An image state above a polarizable sheet

A sheet with screening length r₀ = 400 gives v = 0.25/z − 0.25∫₀^∞ e^(−t) dt/(z + 200t). In atomic units H = −½ d²/dz² + V on the continuum z > 0, with a hard wall at 0 and V = −v. Enclose E, the second level.

Bounds are rounded outwards (lower ones down, upper ones up), and coefficients so as to raise the parabola. Gaps and percentages come from the printed numbers.

Near 0, v ≈ 0.25/z − 0.00125 ln(112.3/z), and far out v ≈ 50/z² − 20000/z³. Since V ≥ −0.25/z, the Coulomb level with one node, n = 2, gives E ≥ −0.25²/(2·2²) = −1/128. V is concave in z², so it lies below the parabola −0.004326 + 0.0000004688z² that touches at z = 60. Its frequency is ω = √0.0000009376, so E ≤ −0.004326 + 3.5ω ≤ −0.000936.

Some values, each from the unrounded v:
z | z·v | V | parabola
0.8 | 0.245 | −0.306 | −0.00433
3 | 0.236 | −0.0787 | −0.00432
6 | 0.227 | −0.0379 | −0.00431
10 | 0.218 | −0.0218 | −0.00428
20 | 0.200 | −0.00998 | −0.00414
30 | 0.186 | −0.00621 | −0.00390
40 | 0.175 | −0.00438 | −0.00358
60 | 0.158 | −0.00264 | −0.00264
100 | 0.135 | −0.00135 | 3.62e-4

Temple's E ≥ ⟨H⟩ − variance/(ρ − ⟨H⟩) needs a floor ρ under all but two levels. Counting nodes in a staircase below V gives ρ = −0.00187.

Lehmann's and Ritz's bounds from z (1 + (α − 0.25)z)exp(−αz), with a geometric sequence of α chosen afresh in each row. The moments (uncertified) are Ritz's, and the variance is that of the mixture with the highest Temple bound. Gaps are relative to the binding at the best upper bound.
functions | first α | ratio | ⟨z⟩ | ⟨v⟩ | variance | lower | upper | gap/binding | seconds, given the α
2 | 0.11 | 1.5 | 25.8 | 0.0121 | 2.9e-8 | −0.0053729 | −0.0053646 | 0.0015 | 0.02
3 | 0.12 | 1.3 | 25.4 | 0.0122 | 9.9e-9 | −0.0053677 | −0.0053649 | 5.2e-4 | 0.02
4 | 0.1 | 1.3 | 25.6 | 0.0122 | 4.7e-9 | −0.0053671 | −0.0053657 | 2.6e-4 | 0.02
6 | 0.08 | 1.5 | 25.6 | 0.0122 | 1.6e-9 | −0.00536586 | −0.00536574 | 2.2e-5 | 0.03
9 | 0.1 | 1.3 | 25.6 | 0.0122 | 4.1e-11 | −0.0053658027 | −0.0053657952 | 1.4e-6 | 0.04
13 | 0.09 | 1.3 | 25.6 | 0.0122 | 1.2e-11 | −0.00536579653 | −0.00536579583 | 1.3e-7 | 0.03

So −0.00536579653 ≤ E ≤ −0.00536579583. Half of the variance comes from z < 2.1 with two functions, and from z < 67 with 13. Relative to the binding energy, the earlier lower bound falls short of the best upper one by 46% (Coulomb). The state is bound by about 146 meV, 1.4 nm above the wall on average.

Some low levels:
level | parabola | lower | upper
1 | −0.01053 | −0.0272355 | −0.0272354
2 | −0.000936 | −0.0053658 | −0.0053657
3 | −0.000126 | −0.0017924 | −0.0017923
4 | −0.0000111 | −0.0007338 | −0.0007337
The first two levels' upper bounds give binding energies in the ratio 5.1, against 4 for 1/z.